Freezing one spin at a time: a lower bound for furfural in the Hubbard model

The molecule is C₅H₄O₂, with the SMILES O=Cc1ccco1. Its seven heavy atoms, numbered in that order, have one π orbital each, and the seven bonds are 1–2–…–7 and 3–7. The Hamiltonian is H = −t Σ hᵢⱼ + Σ εᵢnᵢ + U Σ nᵢ↑nᵢ↓, where hᵢⱼ = Σσ (c†ᵢσ cⱼσ + h.c.) hops along a bond. Here t = 1 and U = 1, so energies are in units of t. The site energy εᵢ is −1 on oxygen 1, −2.5 on oxygen 7, and 0 elsewhere.

We bound E₀, the lowest energy of this finite lattice model with eight π electrons, from below using only 7×7 matrices.

Bounds are rounded outwards (lower ones down, upper ones up), unless marked “about”. Gaps and percentages come from the printed numbers.

The Hückel levels are −3.261, −1.782, −1.312, −0.709, 0.421, 1.347 and 1.796, so eight free electrons close a shell below a gap of 1.130. Minimizing the one-body part and the interaction separately gives about −13.13. From above, the best determinant found gives −11.6509 and a Lanczos vector of spin 0 over 1225 determinants gives E₀ ≤ −11.7502, a correlation energy of 0.0993.

Every multiplet has a state with four electrons of each spin. Write H = H↑ + H↓, where H↑ has the up spins' one-body terms and half of the interaction. The down electrons don't move in H↑ (a Falicov–Kimball model), so its minimum is found by freezing them on four atoms, raising those by 0.5, and filling the lowest four levels. H↓ has the same minimum. There are 35 patterns, and all were bounded in interval arithmetic in <0.01 s. These are the lowest eight and the highest two. A bond is cut if just one of its ends holds a frozen electron.

frozen on | equivalent patterns | bonds cut | moving electrons there | energy ≥
{2, 3, 4, 6} | 1 | 5 | 1.61 | −6.2173
{2, 4, 5, 6} | 1 | 4 | 1.63 | −6.2060
{2, 3, 5, 6} | 1 | 5 | 1.70 | −6.1768
{2, 3, 4, 5} | 1 | 3 | 1.72 | −6.1610
{3, 4, 5, 6} | 1 | 3 | 1.84 | −6.1069
{1, 2, 4, 6} | 1 | 5 | 1.85 | −6.0904
{1, 2, 3, 6} | 1 | 4 | 1.93 | −6.0588
{2, 4, 6, 7} | 1 | 6 | 1.91 | −6.0512
{1, 3, 5, 7} | 1 | 6 | 2.43 | −5.7710
{1, 4, 5, 7} | 1 | 5 | 2.50 | −5.7637

With {2, 3, 4, 6} frozen, the filled levels are −3.151, −1.599, −1.110 and −0.357, and the next is 0.830. Before rounding, the filled levels add up to the table's first energy, so E₀ ≥ 2×(−6.2173) = −12.4346. That closes 50% of the distance from −13.13 to the upper bound and leaves 689% of the correlation energy.

Nothing yet makes the frozen and the moving electrons share one density, as the two spins do at Sᶻ = 0 in any multiplet. Adding Σ wᵢ(nᵢ↑ − nᵢ↓) to H↑ and subtracting it from H↓ leaves H unchanged, and keeps the halves mirror images. A moving electron now pays wᵢ and a frozen one −wᵢ. The table gives densities per spin and atom for the pattern above, each rounded on its own, and tuned values of w, with w₁ = 0.

atom | frozen | moving | trial state | w
1 | 0 | 0.85 | 0.71 | 0
2 | 1 | 0.31 | 0.40 | −0.2
3 | 1 | 0.52 | 0.51 | −0.14
4 | 1 | 0.42 | 0.50 | −0.13
5 | 0 | 0.63 | 0.54 | −0.11
6 | 1 | 0.35 | 0.47 | −0.16
7 | 0 | 0.91 | 0.87 | 0.05

lowest patterns now | bonds cut | filled levels' sum ≥ | Σw over the pattern | energy ≥
{1, 4, 6, 7} | 5 | −6.1348 | −0.24 | −5.8948
{1, 3, 5, 7} | 6 | −6.0942 | −0.2 | −5.8942
{1, 4, 5, 7} | 5 | −6.0804 | −0.19 | −5.8904
{2, 4, 6, 7} | 6 | −6.3291 | −0.44 | −5.8891
{1, 4, 5, 6} | 3 | −6.2875 | −0.4 | −5.8875
{1, 2, 4, 6} | 5 | −6.3767 | −0.49 | −5.8867

So E₀ ≥ 2×(−5.8948) = −11.7896, and the gap shrinks by 94%, to 40% of the correlation energy. For other electron numbers N the same steps give:

U | N | a lowest pattern at w = 0 | bonds cut | E₀ ≥ | with tuned w | E₀ ≤ (determinant)
1 | 6 | {2, 3, 6} | 5 | −12.091 | −11.263 | −11.110
1 | 10 | {2, 3, 4, 5, 6} | 3 | −10.187 | −9.660 | −9.558